The 3pπ level of NLi⁹⁺ at R = 2.5 bohr

An electron in ℝ³ has H = −½Δ − 7/r_A − 3/r_B in atomic units, with A and B fixed 2.5 apart. In ξ = (r_A+r_B)/2.5 and η = (r_B−r_A)/2.5, 3pπ has axial angular momentum m = 1, one node in ξ and no node in η. We enclose the 3pπ eigenvalue E.

Bounds are rounded outwards (lower ones down, upper ones up). Gaps and percentages come from the printed numbers, unless stated otherwise.

At R = 0 the level is the 3p state of charge 10, at −50/9. At large R, 3pπ becomes A's n = 3 parabolic state with n₁ = 1, n₂ = 0, at −49/18.

With E = −(8/25)p², 2r_Ar_B(H−E) splits into
X = −∂(ξ²−1)∂ + 1/(ξ²−1) + p²(ξ²−1) − 25ξ on ξ > 1 and Y = −∂(1−η²)∂ + 1/(1−η²) + p²(1−η²) − 10η on |η| < 1.
Let α be X's second eigenvalue, and β Y's lowest. Both grow with p, and they cancel at the p of 3pπ. So any p and λ with α ≥ λ ≥ −β prove E ≥ −(8/25)p², and the reverse inequalities prove the reverse.

For a lower bound take p = 3.39 and λ = −4.5, and put ν = 25/2p = 1250/339 and x = 6.78(ξ−1). Expand in Laguerre functions, f = √x e^(−x/2) Σ cₖLₖ⁽¹⁾(x), whose squared norms go as the binomials C(k+1,1). X is the diagonal 13.56(k+1) − ν(ν−1) − 25, plus D†D with D = x d/dx + x/2 − 911/339, minus 3.39/(x+13.56). D†D is a sum of squares that link neighbouring k. The last term is −1/4 plus more squares, since f²x/(x+13.56) is the minimum of (f−d)² + xd²/13.56 over a second series d with coefficients dₖ. Dropping the squares that reach k ≥ 3 can only lower X + 4.5. It leaves a diagonal tail ≥ 23.5 and this form, exact in the proof and rounded here:
−17.10c₀² − 7.078c₁² + 30.06c₂² + (2.187c₀ + 2c₁)² + 2(1.187c₁ + 3c₂)² + 0.25(c₀ − d₀)² + 0.5(c₁ − d₁)² + 0.75(c₂ − d₂)² + 0.03687(d₀ − d₁)² + 0.1106(d₁ − d₂)².
Gaussian elimination, here and below on the exact form, gives the pivots 0.287 (d₀), −12.3 (c₀), 0.643 (d₁), 1.39 (c₁), 0.836 (d₂), 12.3 (c₂). Each negative one counts an eigenvalue under λ, and with one negative pivot, α ≥ −4.5.

On series Σ (2l+1)uₗPₗ⁽¹⁾(η) of associated Legendre functions, Y − 4.5 has the form Σ C(l+1,2)[(2l+1)(l²+l−14.5)uₗ² + 10(l+2)(uₗ−uₗ₊₁)² + 11.4921(l+2)(l+3)(uₗ−uₗ₊₂)²/(2l+3)]. Dropping the squares that reach l ≥ 7 leaves a tail ≥ 41.5 and this symmetric 6×6 band matrix:
l | diagonal | to l+1 | to l+2 | pivot
1 | 20.08 | −30 | −27.58 | 20.1
2 | 121.0 | −120 | −98.50 | 76.2
3 | 572.4 | −300 | −229.8 | 193
4 | 1932 | −600 | −438.8 | 469
5 | 4437 | −1050 | – | 1070
6 | 8996 | – | – | 4155
With no negative pivot, β ≥ 4.5 and E ≥ −(8/25)(3.39)² ≥ −3.678.

For an upper bound keep every square, but set the coefficients with k ≥ 3 or l ≥ 7 to zero, which can only raise α and β. At p = 3.37, λ = −4.55 and ν = 1250/337, X + 4.55 gives
−17.27c₀² − 7.578c₁² + 29.07c₂² + (2.209c₀ + 2c₁)² + 2(1.209c₁ + 3c₂)² + 3(0.2092c₂)² + 0.25(c₀ − d₀)² + 0.5(c₁ − d₁)² + 0.75(c₂ − d₂)² + 0.03709(d₀ − d₁)² + 0.1113(d₁ − d₂)² + 0.2226d₂²,
with pivots 0.287 (d₀), −12.4 (c₀), 0.644 (d₁), 1.02 (c₁), 1.06 (d₂), −3.67 (c₂), so α < −4.55. Y − 4.55 gives Σ C(l+1,2)[(2l+1)(l²+l−14.55)uₗ² + 10(l+2)(uₗ−uₗ₊₁)² + 11.3569(l+2)(l+3)(uₗ−uₗ₊₂)²/(2l+3)], which is about −367 at (u₁, u₂, u₃, u₄, u₅, u₆) = (50, 25, 10, 3, 1, 0). So β < 4.55 and E < −3.634.

Keeping N Laguerre and L Legendre terms, and tuning p, gives these bounds on E. The spreads are the distances between the two bounds on α, and on β, at the true p.
N | L | α spread | β spread | lower | upper | gap/(−E) | time
0 | 0 | – | – | −7.09 | none | – | 5 ms
3 | 2 | 0.001 | 12 | −5.64 | −3.30 | 64% | 10 ms
3 | 4 | 0.001 | 2 | −3.97 | −3.62 | 9.6% | 10 ms
3 | 6 | 0.001 | 0.03 | −3.6512 | −3.6463 | 0.13% | 9 ms
3 | 8 | 0.001 | 0.0001 | −3.64677 | −3.64655 | 0.0060% | 10 ms
4 | 8 | 8×10⁻⁶ | 0.0001 | −3.646635 | −3.646613 | 0.00060% | 9 ms
4 | 10 | 8×10⁻⁶ | 2×10⁻⁷ | −3.6466153 | −3.6466141 | 3.3×10⁻⁵% | 9 ms
5 | 10 | 2×10⁻⁷ | 2×10⁻⁷ | −3.646614527 | −3.646614471 | 1.5×10⁻⁶% | 10 ms
The first row, with no squares, solves 8p + 12.5/p − 156.25/p² = 33.25. With long cuts but one whole group of squares omitted, the bound is −4.85 without p²(1−η²) (33% too low), −4.22 without 10(1−η) (16% too low), −4.12 without D†D (13% too low) and −3.6539 without the differences of the dₖ (0.20% too low).

Uncertified, the eigenfunctions of X and Y for 3pπ have ⟨ξ⟩ = 1.611, ⟨ξ²⟩ = 2.838, ⟨η⟩ = 0.705 and ⟨η²⟩ = 0.540. So ⟨1/r_A⟩ = (4/5)(1.611 + 0.705)/(2.838 − 0.540) = 0.806, ⟨1/r_B⟩ = (4/5)(1.611 − 0.705)/(2.838 − 0.540) = 0.315. Their unrounded values give ⟨−½Δ⟩ = 2.94 and, by the virial theorem, dE/dR = 0.28.

Changing the number of ξ nodes from 1, cuts that reach a gap of 0.01% before rounding give:
level | ξ, η nodes | p | N | L | E
2pπ | 0, 0 | 4.8 | 2 | 9 | [−7.3086, −7.3084]
3pπ | 1, 0 | 3.4 | 3 | 8 | [−3.6468, −3.6465]
4pπ | 2, 0 | 2.6 | 5 | 7 | [−2.2285, −2.2284]
5pπ | 3, 0 | 2.2 | 6 | 6 | [−1.5114, −1.5112]
6pπ | 4, 0 | 1.8 | 8 | 6 | [−1.0944, −1.0942]
Written as −100/(2(n−δ)²), their midpoints have the quantum defects δ ≈ −0.616, −0.703, −0.737, −0.752 and −0.760.